Intermediate Hamiltonians for the Buckingham polarization potential

In the continuum in three dimensions, H = −∇² + V(r) (ħ = 1, mass ½), with V(r) = −80/(1 + r²)². Bound the lowest level E with ℓ = 0 and with ℓ = 1, by splitting off a solvable Coulomb Hamiltonian H₀ and projecting the rest on N functions. Errors, in brackets, are relative to the binding energy.

Bounds are rounded outwards (lower ones down, upper ones up), and the Sturmians' κ and Z in the safe direction. Errors come from the printed numbers.

Write H = H₀ + W with W > 0. By Cauchy–Schwarz, W ≥ Σ|i⟩(B⁻¹)ᵢⱼ⟨j| for any N functions, where Bᵢⱼ = ⟨i|1/W|j⟩. Bazley takes H₀'s lowest eigenstates, so the levels are bounded below by those of an N×N matrix, but capped at the first level of H₀ that is left out. Ritz's upper bound uses ⟨i|W|j⟩ in place of B⁻¹. Integrals and eigenvalues are enclosed in interval arithmetic, and errors are measured from the middle of a validated node count's interval. The tables give that matrix's lowest eigenvalue, the cap, and the resulting bounds.

For ℓ = 0, −47.4354397 < E < −47.4354396, and the next level is between −18.17 and −18.16. The base potential −28/r leaves W = 28/r − 80/(1 + r²)². H₀'s levels begin −196, −49 and −196/9, and its first two reduced radial functions are r e^(−14r) and (1 − 7r)r e^(−7r). In the first, ⟨1/W⟩ ≈ 0.00687492, whose inverse 145.456 replaces ⟨W⟩ ≈ 314.320. For N = 2, with normalized functions, B ≈ [[0.006874916, −0.007730200], [−0.007730200, 0.1300276]] and B⁻¹ ≈ [[155.876, 9.26690], [9.26690, 8.24160]].
N | matrix's lowest | cap | lower | Ritz | lower, next level
1 | −50.54 | −49 | −50.6 (6.7%) | 119 (351%) | −49.0 (170%)
2 | −49.71 | −196/9 | −49.8 (5.0%) | −46.70 (1.6%) | −31.2 (72%)
3 | −49.35 | −49/4 | −49.4 (4.1%) | −46.74 (1.5%) | −28.9 (59%)
4 | −49.28 | −7.84 | −49.3 (3.9%) | −46.75 (1.4%) | −27.7 (52%)
6 | −49.24 | −4 | −49.3 (3.9%) | −46.75 (1.4%) | −26.8 (48%)

The deeper base −96/r, tuned for N = 6, has the levels −2304, −576 and −256. In its lowest state, ⟨1/W⟩ ≈ 0.000337259, whose inverse 2965.08 replaces ⟨W⟩ ≈ 4528.21. For N = 2, with normalized functions, B ≈ [[0.000337259, −0.000133234], [−0.000133234, 0.00147328]] and B⁻¹ ≈ [[3074.93, 278.077], [278.077, 703.905]].
N | matrix's lowest | cap | lower | Ritz | lower, next level
1 | 661.1 | −576 | −576 (1110%) | 2225 (4790%) | −576 (3070%)
2 | 24.33 | −256 | −256 (440%) | 67 (241%) | −256 (1310%)
3 | −40.92 | −144 | −144.0 (204%) | −35.2 (26%) | −144 (693%)
4 | −47.631 | −92.16 | −92.2 (94%) | −47.10 (0.71%) | −92.2 (408%)
6 | −47.697 | −2304/49 | −47.70 (0.56%) | −47.26 (0.37%) | −47.1 (159%)
The cap sets the lower bound on E at N = 1, 2, 3 and 4.

Bound Coulomb states are not complete, but the Sturmians Sₙ, which are r e^(−κr) times Laguerre polynomials orthonormal in the weight 1/r, are. With a base −Z/r, they make H₀ + κ² diagonal, with entries 2κ(n + 1) − Z for n = 0, 1, …. Projecting W on Sₙ/r then proves E ≥ −κ² if that diagonal plus B⁻¹ is positive, and no omitted entry is negative. Any Z ≥ 26 keeps W positive, and Z is taken about as large as the omitted entries allow. The Ritz column uses its own κ, at which −κ² is its result. For N = 1, κ = 7 and Z = 28 give the entries −14 and 0, and B⁻¹ ≈ 14.0794 lifts the first to 0.079. For N = 2, κ = 6.896 and Z = 41 give the entries −27.208, −13.416 and 0.376. Then B ≈ [[0.03429763, −0.008371415], [−0.008371415, 0.04599996]], and the sum [[3.30386, 5.55278], [5.55278, 9.33368]] has determinant 0.0038.
N | κ | Z | lower | Sturmian Ritz | time
1 | 7 | 28 | −49.0 (3.3%) | −34.5 (27%) | 70 ms
2 | 6.896 | 41 | −47.56 (0.26%) | −46.78 (1.4%) | 0.2 s
3 | 6.8877 | 55 | −47.4405 (0.011%) | −47.27 (0.35%) | 0.4 s
4 | 6.88748 | 68 | −47.4374 (0.0041%) | −47.4292 (0.013%) | 0.4 s
6 | 6.8873408 | 96 | −47.435464 (0.000051%) | −47.43470 (0.0016%) | 0.8 s
From below, two Sturmians beat the best result with six bound states.

For ℓ = 1, −29.498259 < E < −29.498258, and the next level is between −8.441 and −8.440. With the base −28/r, H₀'s levels begin −49, −196/9 and −49/4, and its first two reduced radial functions are r²e^(−7r) and (1 − 7r/3)r²e^(−14r/3). In the first, ⟨1/W⟩ ≈ 0.0908954, whose inverse 11.0017 replaces ⟨W⟩ ≈ 35.6852. For N = 2, with normalized functions, B ≈ [[0.09089536, −0.04912597], [−0.04912597, 0.1438697]] and B⁻¹ ≈ [[13.4915, 4.60683], [4.60683, 8.52379]].
N | matrix's lowest | cap | lower | Ritz | lower, next level
1 | −38.00 | −196/9 | −38.0 (29%) | −13.3 (55%) | −21.8 (158%)
2 | −36.42 | −49/4 | −36.5 (24%) | −25.5 (14%) | −12.34 (46%)
3 | −35.69 | −7.84 | −35.7 (21%) | −26.6 (9.8%) | −12.34 (46%)
4 | −35.33 | −49/9 | −35.4 (20%) | −27.1 (8.1%) | −12.34 (46%)
6 | −35.00 | −49/16 | −35.0 (19%) | −27.4 (7.1%) | −12.33 (46%)

The deeper base −86/r, tuned for N = 6, has the levels −462.25, −1849/9 and −1849/16. In its lowest state, ⟨1/W⟩ ≈ 0.0015448676, whose inverse 647.305 replaces ⟨W⟩ ≈ 846.985. For N = 2, with normalized functions, B ≈ [[0.001544868, −0.0006423555], [−0.0006423555, 0.004469303]] and B⁻¹ ≈ [[688.447, 98.9478], [98.9478, 237.970]].
N | matrix's lowest | cap | lower | Ritz | lower, next level
1 | 185.1 | −1849/9 | −206 (598%) | 385 (1410%) | −206 (2340%)
2 | −9.09 | −1849/16 | −115.6 (292%) | 4.8 (116%) | −116 (1270%)
3 | −28.912 | −73.96 | −74.0 (151%) | −28.3 (4.1%) | −74.0 (777%)
4 | −29.49944 | −1849/36 | −51.4 (74%) | −29.481 (0.059%) | −51.4 (509%)
6 | −29.50114 | −1849/64 | −29.5012 (0.010%) | −29.4922 (0.021%) | −28.9 (242%)
The cap sets the lower bound on E at N = 1, 2, 3 and 4.

With Sturmians, the entries are 2κ(n + 2) − Z. For N = 1, κ = 5.484 and Z = 32.9 give the entries −10.964 and 0.004, and B⁻¹ ≈ 10.9668 lifts the first to 0.0028. For N = 2, κ = 5.4368 and Z = 43 give the entries −21.2528, −10.3792 and 0.4944. Then B ≈ [[0.04595462, −0.007513354], [−0.007513354, 0.04488862]], and the sum [[1.12004, 3.74471], [3.74471, 12.5249]] has determinant 0.0055.
N | κ | Z | lower | Sturmian Ritz | time
1 | 5.484 | 32.9 | −30.08 (2.0%) | −26.5 (10%) | 60 ms
2 | 5.4368 | 43 | −29.559 (0.21%) | −28.89 (2.1%) | 0.2 s
3 | 5.4329 | 54 | −29.517 (0.064%) | −29.444 (0.18%) | 0.3 s
4 | 5.43148 | 65 | −29.5010 (0.0093%) | −29.450 (0.16%) | 0.5 s
6 | 5.431246 | 86 | −29.49844 (0.00062%) | −29.49748 (0.0026%) | 0.8 s
From below, four Sturmians beat the best result with six bound states.